Exact dimer ground states of a spin-½ chain with two dimers per cell

Each cell n ∈ ℤ has spins aₙ, bₙ, cₙ and dₙ of length ½ (ħ = 1), in that order. With Tₙ = aₙ + bₙ and Uₙ = cₙ + dₙ,

H = D + λV, D = Σₙ [0.5 Tₙ² + 0.5 Uₙ²], V = Σₙ [dₙ·Tₙ₊₁ + cₙ·Tₙ + dₙ·Tₙ + aₙ·Uₙ].

Singlets on these dimers have energy 0. Bracket the range −λ₋ ≤ λ ≤ λ₊ in which no state is lower.

Bounds are rounded outwards (lower ones down, upper ones up). Percentages come from the printed bounds.

If C is a spin, or a sum of spins, outside a dimer of total spin T, and has length at most ℓ, then −r T²/2 ≤ C·T ≤ ℓ T²/2, with r = 1 for ℓ = ½ and ℓ + 1 otherwise, the triplet being the worst case. H ≥ 0 as long as each dimer's term in D pays for its terms in λV.

For λ > 0, the terms of V, grouped by dimer, obey (dₙ₋₁ + cₙ + dₙ)·Tₙ ≥ −(5/2) Tₙ²/2 and aₙ·Uₙ ≥ −Uₙ²/2, so λ₊ ≥ 2/5. H is also the sum of the translates of

0.5 T₂² + 0.5 U₂² + λ[d₁·T₂ + c₂·T₂ + d₂·T₂ + a₂·U₂],

which on d₁…d₂ first turns negative at |λ| = 0.58199 for total spin ½ and 1.0551 for 3/2 (and no sooner for any other), so λ₊ ≥ 0.581.

Any state with ⟨λV⟩ < 0 wins once |λ| > ⟨D⟩/|⟨V⟩|. Trial states that gained little or nothing are left out. As a product state that repeats every cell, couple a₁ with c₁ to a singlet, so that ⟨a₁·c₁⟩ = −3/4; likewise b₁ with d₁. Per cell this has ⟨D⟩ = 3/2 and ⟨V⟩ = −9/4, so λ₊ ≤ 2/3. The best state of a finite run, with singlets elsewhere, gives λ₊ ≤ 0.6270 on c₁…d₂ (total spin 0), 0.6229 on a₁…d₂ (0), 0.6184 on c₁…d₃ (0) and 0.6171 on a₁…d₃ (0). Matrix-product states of bond dimension χ give λ₊ ≤ 1.7303/2.8192 ≤ 0.6138 (χ = 8) and 1.6561/2.7045 ≤ 0.6124 (χ = 16). Sharing each term among its copies in a cluster, equally or optimally, gives these lower bounds on λ₊:

best cluster tried of each length | equal shares | optimized | short of 0.6124 by | time
d₁…d₂ | 0.5819 | 0.5819 | 5.0% | 0.02 s
d₁…a₃ | 0.5819 | 0.5819 | 5.0% | 0.03 s
d₁…b₃ | 0.482 | 0.588 | 4.0% | 0.03 s
a₁…d₂ | 0.536 | 0.589 | 3.8% | 0.06 s
d₁…d₃ | 0.5819 | 0.601 | 1.9% | 0.1 s
d₁…a₄ | 0.5819 | 0.601 | 1.9% | 0.2 s
d₁…b₄ | 0.520 | 0.602 | 1.7% | 0.7 s
d₁…c₄ | 0.569 | 0.602 | 1.7% | 4 s

So 0.602 ≤ λ₊ ≤ 0.6124. The lower bound comes from the row d₁…b₄, and the upper from the state with χ = 16, by separate certificates that are not printed.

For λ < 0, the terms of −V, grouped by dimer, obey −(dₙ₋₁ + cₙ + dₙ)·Tₙ ≥ −(3/2) Tₙ²/2 and −aₙ·Uₙ ≥ −(1/2) Uₙ²/2, so λ₋ ≥ 2/3. H is also the sum of the translates of

0.5 T₂² + 0.5 U₂² + λ[d₁·T₂ + c₂·T₂ + d₂·T₂ + a₂·U₂],

which on d₁…d₂ first turns negative at |λ| = 4.5820 for total spin ½, 2.0000 for 3/2 and 1.0000 for 5/2, so λ₋ ≥ 1.

As a product state that repeats every cell, point a₁, b₁, c₁, d₁ up. Per cell this has ⟨D⟩ = 2 and ⟨V⟩ = 2, so λ₋ ≤ 1. So λ₋ = 1 exactly.